Four-photon Rabi model with a Kerr term: can a converged truncation be trusted?

A doublet (σz = ±1, σ₊ = σ₋† = |↑⟩⟨↓|) couples to an untruncated oscillator a. In units of a's quantum,
H = a†a + σz + 0.018a†²a² + 0.01(a⁴ + a†⁴)(σ₊ + σ₋).
Among the states that H connects to |1,↓⟩ (one quantum), the lowest level seems to settle when a few are kept. Is that plateau the sector's ground energy?

Bounds are rounded outwards (lower ones down, upper ones up).

a⁴σ₊ annihilates |1,↓⟩, and a†⁴σ₊ and a†⁴σ₋ alternately generate |1,↓⟩, |5,↑⟩, |9,↓⟩, |13,↑⟩, |17,↓⟩, …. In this chain d(n) = ⟨n|H|n⟩ and β(n) = ⟨n−1|H|n⟩², counting sites from 0.
|8j+1,↓⟩: d(2j) = (8j+1) − 1 + 0.018(8j+1)(8j) = 1.152j² + 8.144j, β(2j) = 0.0001(8j+1)(8j)(8j−1)(8j−2).
|8j+5,↑⟩: d(2j+1) = (8j+5) + 1 + 0.018(8j+5)(8j+4) = 1.152j² + 9.296j + 6.36, β(2j+1) = 0.0001(8j+5)(8j+4)(8j+3)(8j+2).
Thus d = 0, 6.36, 9.296, 16.808, 20.896, 29.56, 34.8, 44.616, … and β = 0, 0.012, 0.3024, 1.716, 5.712, 14.364, 30.36, 57.0024, ….

Cut after sites 1, 2, 3, 4, 6 and 8, the chain gives the upper bounds −0.00188623, −0.00189592, −0.00189603, −0.00189603, −0.00189603 and −0.00189603.

Further along, a flat wave of alternating sign has about this energy:
n | (d(n) + d(n+1))/2 | β(n+1) | β(n+2) | mean d minus both √β
2 | 13.052 | 1.716 | 5.712 | 9.35
4 | 25.228 | 14.364 | 30.36 | 15.9
10 | 75.58 | 357.588 | 508.5024 | 34.1
20 | 205.58 | 4859.484 | 5859.9024 | 59.3
40 | 638.38 | 71454.636 | 78708.3024 | 90.5
100 | 3319.18 | 2650742.172 | 2757426.3024 | 30.5
200 | 12395.18 | 41681356.332 | 42517572.3024 | −581
400 | 47827.18 | 661112600.652 | 667734024.3024 | −3725
1000 | 292363.18 | 25689713661.612 | 25792536660.3024 | −28517

Far out, d grows as 1.152j² and √β as 0.64j². Put the amplitudes 1, −1, … on the 20 sites from n = 2j, which have 19 links between them. The energy is (Σd − 2Σ√β)/20:
j | Σd | Σ√β ≥ | energy ≤
20 | 18356.24 | 7653 | 152.6
100 | 270081.04 | 133995.4 | 104.6
200 | 999457.04 | 510803.4 | −1107.4
400 | 3840609.04 | 1994019.4 | −7371.4
2000 | 92925025.04 | 48880547.4 | −241803.4
Its leading term is (1.152 − 38·0.64/20)j² ≈ −0.0640j², which tends to −∞. So H has no lower bound in this sector, and −0.00189603 is not a ground-state energy.

Longer cuts give −0.00189603 after site 90, −44.35 after site 150 and −1407 after site 300.